Intensity-dependent Rabi model with a Kerr term: can a converged truncation be trusted?

A doublet (σz = ±1, σ₊ = σ₋† = |↑⟩⟨↓|) couples to an untruncated oscillator a. In units of a's quantum,
H = a†a + 2.5σz + 0.0005a†²a² + 0.6(a√(a†a) + √(a†a)a†)(σ₊ + σ₋).
Among the states that H connects to |0,↓⟩ (no quanta), the lowest level seems to settle when a few are kept. Is that plateau the sector's ground energy?

Bounds are rounded outwards (lower ones down, upper ones up). Gaps and percentages come from the printed numbers.

a√(a†a)σ₊ annihilates |0,↓⟩, and √(a†a)a†σ₊ and √(a†a)a†σ₋ alternately generate |0,↓⟩, |1,↑⟩, |2,↓⟩, |3,↑⟩, |4,↓⟩, …. In this chain d(n) = ⟨n|H|n⟩ and β(n) = ⟨n−1|H|n⟩², counting sites from 0.
|2j,↓⟩: d(2j) = 2j − 2.5 + 0.0005(2j)(2j−1) = 0.002j² + 1.999j − 2.5, β(2j) = 0.36(2j)².
|2j+1,↑⟩: d(2j+1) = (2j+1) + 2.5 + 0.0005(2j+1)(2j) = 0.002j² + 2.001j + 3.5, β(2j+1) = 0.36(2j+1)².
Thus d = −2.5, 3.5, −0.499, 5.503, 1.506, 7.51, 3.515, 9.521, … and β = 0, 0.36, 1.44, 3.24, 5.76, 9, 12.96, 17.64, ….

Cut after sites 1, 2, 3, 4, 6 and 8, the chain gives the upper bounds −2.559411, −2.567030, −2.569147, −2.569756, −2.570095 and −2.570174.

Further along, a flat wave of alternating sign has about this energy:
n | (d(n) + d(n+1))/2 | β(n+1) | β(n+2) | mean d minus both √β
2 | 2.502 | 3.24 | 5.76 | −1.70
4 | 4.508 | 9 | 12.96 | −2.09
10 | 10.55 | 43.56 | 51.84 | −3.25
20 | 20.7 | 158.76 | 174.24 | −5.10
40 | 41.3 | 605.16 | 635.04 | −8.50
100 | 105.5 | 3672.36 | 3745.44 | −16.3
200 | 220.5 | 14544.36 | 14689.44 | −21.3
400 | 480.5 | 57888.36 | 58177.44 | −1.30

For any weight q > 0, a link can lower the energy by at most qψ(n)² + (β/q)ψ(n−1)², by a completed square. So H ≥ diag R, with R(n) = d(n) − q(n) − β(n+1)/q(n+1) and q(0) = 0. The weights q(2j) = 0.625(2j) and q(2j+1) = 0.64(2j+1) give
R(2j) = 0.002j² + 1.999j − 2.5 − 0.625(2j) − 0.5625(2j+1) = 0.002j² − 0.376j − 3.0625,
R(2j+1) = 0.002j² + 2.001j + 3.5 − 0.64(2j+1) − 0.576(2j+2) = 0.002j² − 0.431j + 1.708.
So the lowest energy is E ≥ R(217) = −21.512.

Now keep up to 269 sites exact. Positive Schur pivots on those sites prove each lower bound. With S = d(0) − E ≈ 18.0:
last site kept | lower (pivots) | upper (chain cut there) | gap/S | time
33 | −21.6 (tail) | −5.0 | 0.92 | 7 ms
64 | −21.6 (tail) | −9.4 | 0.68 | 10 ms
108 | −21.52 (tail) | −14.57 | 0.39 | 10 ms
157 | −21.52 (tail) | −18.34 | 0.18 | 20 ms
211 | −21.52 (tail) | −20.22 | 0.072 | 20 ms
268 | −20.46830 | −20.46812 | 1.0e-5 | 30 ms
(tail): set by the least R further out.

So the plateau is misleading: E lies at least 17.89 below −2.570174. The last trial state peaks on site 200, |200,↓⟩, with ⟨a†a⟩ ≈ 200 and ⟨σz⟩ ≈ −0.010, where the chain cut after site 8 has ⟨a†a⟩ ≈ 0.0353 and ⟨σz⟩ ≈ −0.972 (uncertified). The first bound is short by 5.8% of S.